The best shape of cluster for the ionic Hubbard model on the square lattice of coupled ladders at n = 1

Spin-½ electrons move on an infinite two-dimensional lattice with sites A, B, C and D in each cell. Each cell's bonds, with the far end's cell offset in brackets, are of three types:
  α (in ladders): A–B, C–D, with t = 1
  β (in ladders): A–C, B–D, C–A(0,1), D–B(0,1), with t = 1
  γ (between ladders): B–A(1,0), D–C(1,0), with t = 0.5
Each site has four bonds.

  H = −Σ_bonds t T_ij + Σ_sites [(U/2) q_i² + ε q_i],

with T_ij = Σ_σ (c†_iσ c_jσ + h.c.) and q_i = n_i − 1. Here U = 5; ε = 2 on A and D; ε = −2 on B and C. There is n = 1 electron per site, and e is the ground-state energy per site.

Which of these clusters of six sites gives the highest lower bound on e? Sites are named by position, so B10 is site B of cell (1,0).
  (a) B00 D00 A10 B10 A20 B20
  (b) B00 D00 B01 C01 D01 A10
  (c) A00 C00 D00 B01 D01 C11
  (d) A01 B01 C10 A11 B11 C11
  (e) A00 C00 D00 B01 C10 A11
  (f) B00 D00 A10 C10 D10 B11
  (g) A00 B00 C00 D00 B01 C10
  (h) C00 D00 A01 B01 D01 A11
  (i) A00 B00 C00 D00 A10 C10

Bounds are rounded outwards (lower ones down, upper ones up). Gaps come from the printed numbers.

Averaging a ground state over the lattice's symmetries keeps its energy and gives equivalent terms equal means. The equivalent sites are A ~ D and B ~ C. So if a cluster operator h has the same total coefficient, for each type of term, as one cell of H − μ Σ q_i, then 4e = ⟨h⟩, which is at least the lowest level λ of h over all sectors of particle number and Sᶻ. Each bound has its own best μ, and a cluster's means refer to a mixture of the lowest states of h with the right density. A cell has two α bonds, four β bonds and two γ bonds, so with the sites numbered as listed, equal weights are:
cluster | bonds | shape | weight of a bond (α, β, γ) | of a site (A, B)
(a) | α 34 56, β 12, γ 13 45 | path | 1, 4, 1 | 2/3, 2/3
(b) | α 45, β 12 23 35, γ 16 | path | 2, 4/3, 2 | 2/3, 2/3
(c) | α 23, β 12 34 45, γ 56 | path | 2, 4/3, 2 | 2/3, 2/3
(d) | α 12 45, β 34 46, γ 24 | tree | 1, 2, 2 | 1, 1/2
(e) | α 23, β 12 34 56, γ 35 46 | 4-ring, two dangling sites | 2, 4/3, 1 | 2/3, 2/3
(f) | α 45, β 12 34 56, γ 13 24 | 4-ring, two dangling sites | 2, 4/3, 1 | 2/3, 2/3
(g) | α 12 34, β 13 24 45, γ 46 | 4-ring, two dangling sites | 1, 4/3, 2 | 1, 1/2
(h) | α 12 34, β 13 24 45, γ 46 | 4-ring, two dangling sites | 1, 4/3, 2 | 1/2, 1
(i) | α 12 34, β 13 24 56, γ 25 46 | two 4-rings | 1, 4/3, 1 | 2/3, 2/3

Upper bounds come from trial states. Uncorrelated sites, filled at random so as to minimize just the on-site terms, have energy 0. A Hartree–Fock state with no appreciable local spins and about equal densities on equivalent sites gives e ≤ −0.8045. Separate strips holding 7/8 of the bonds, in matrix-product states of bond dimension 120, give e ≤ −0.8656. A gap is the distance from a lower bound to −0.8656, relative to the energy 0.8656 gained over the uncorrelated sites.

Each bound is at its best μ. N lists the particle numbers in one optimal mixture, with uncertified probabilities.
cluster | equal weights | optimized weights | gap | N | seconds
(a) | −2.3790 | −2.3076 | 167% | 6 (0.99), others (0.01) | 0.7
(b) | −1.8201 | −1.7287 | 99.7% | 6 | 0.5
(c) | −1.7280 | −1.6648 | 92% | 6 | 0.5
(d) | −1.5071 | −1.2384 | 43% | 6 (0.475), 7 (0.471), 8 (0.054) | 0.6
(e) | −1.7066 | −1.5934 | 84% | 5 (0.005), 6 (0.990), 7 (0.005) | 0.8
(f) | −1.7066 | −1.5934 | 84% | 5 (0.005), 6 (0.990), 7 (0.005) | 0.6
(g) | −1.3030 | −1.1878 | 37% | 6 (0.61), 7 (0.15), 8 (0.24) | 0.6
(h) | −1.3030 | −1.1878 | 37% | 4 (0.24), 5 (0.15), 6 (0.61) | 0.5
(i) | −1.4446 | −1.4330 | 66% | 6 | 0.4

Clusters (g) and (h) tie for best either way. More bonds do not settle it: (i) has 7, against 6 in (g). Reweighting helps (d) most, by 0.2687.

The weights of (a), at μ = 1.47, round to
  h = −2 T_34 − 4 T_12 − 0.76 T_13 − 0.24 T_45 + 2.78 q_2² + 2.22 q_3² + 3.84 q_1² + 1.16 q_4² + 0.02 q_2 + 1.04 q_3 − 5.29 q_1 − 1.65 q_4.
With 0, 1, 2, … electrons the lowest levels are about 15.88, 4.77, −2.25, −6.37, −9.230, −9.230, −9.230, −9.230, −9.230, −7.68, −5.45, −1.20, 4.12. The proved minimum gives e ≥ −9.2303/4 ≥ −2.3076.

For (g), at μ = −0.08, h is the sum over rows of the coefficient times the average of the operators.
operators | equal share | mean at equal shares (uncertified) | optimized coefficient, rounded
T_ij on α bonds, total −2:
  T_12 | 1/2 | 0.75 | −0.49
  T_34 | 1/2 | 0.38 | −1.51
T_ij on β bonds, total −4:
  T_13 | 1/3 | 1.42 | −0.47
  T_24 | 1/3 | 0.88 | −2
  T_45 | 1/3 | 1.26 | −1.53
q_i² on A and D, total 5:
  q_1² | 1/2 | 0.42 | 0.34
  q_4² | 1/2 | 0.43 | 4.66
q_i² on B and C, total 5:
  q_2² | 1/4 | 0.52 | 2.29
  q_3² | 1/4 | 0.47 | 1.44
  q_5² | 1/4 | 0.39 | 1.06
  q_6² | 1/4 | 0.16 | 0.21
q_i on A and D, total 4.16:
  q_1 | 1/2 | −0.34 | 0.26
  q_4 | 1/2 | −0.31 | 3.9
q_i on B and C, total −3.84:
  q_2 | 1/4 | 0.46 | −1.73
  q_3 | 1/4 | 0.41 | −1.14
  q_5 | 1/4 | 0.32 | −0.78
  q_6 | 1/4 | 0.11 | −0.19
The terms that leave no choice add −T_46.
The levels are about 9.68, 4.25, 0.07, −2.22, −3.84, −4.40, −4.750, −4.752, −4.754, −4.22, −3.38, 0.71, 10.32. The proved minimum gives e ≥ −4.7541/4 ≥ −1.1886. A separate certificate, not shown, has less rounded coefficients, and its own minimum over all particle numbers gives −1.1878. Equal weights let ⟨T_13⟩ exceed ⟨T_24⟩ by 0.54, and the optimum brings both to about 1.02.

The gap 0.3222 of (g) splits among the terms of H by the difference of their uncertified means:
term | coefficient per site | mean in the bound | in the best trial state | part of the gap
T_ij on α bonds | −0.5 | 0.7061 | 0.6800 | 0.013
T_ij on β bonds | −1 | 1.0220 | 0.8342 | 0.188
T_ij on γ bonds | −0.25 | 0.7031 | 0.1812 | 0.130
q_i² on A and D | 1.25 | 0.4169 | 0.5181 | 0.127
q_i² on B and C | 1.25 | 0.3804 | 0.5181 | 0.172
q_i on A and D | 1 | −0.3168 | −0.4707 | −0.154
q_i on B and C | −1 | 0.3168 | 0.4707 | −0.154

Two shapes can share H, each adding its own λ. Pairing (g) with (h) gives −1.1786, and pairing it with (a), (b), (c), (d), (e), (f) or (i) gains nothing at this precision.

Result: −1.1786 ≤ e ≤ −0.8656, a gap of 36%. The lower bound comes from pairing (g) with (h), by a separate certificate that is not shown. The best mean-field energy found, −0.8045, is too high by 0.0611 to 0.3741.

With U tripled, the optimized bounds become (a) −1.1182, (b) −0.6520, (c) −0.6084, (d) −0.4325, (e) −0.6026, (f) −0.6026, (g) −0.3856, (h) −0.3856 and (i) −0.5682, so the lead is unchanged.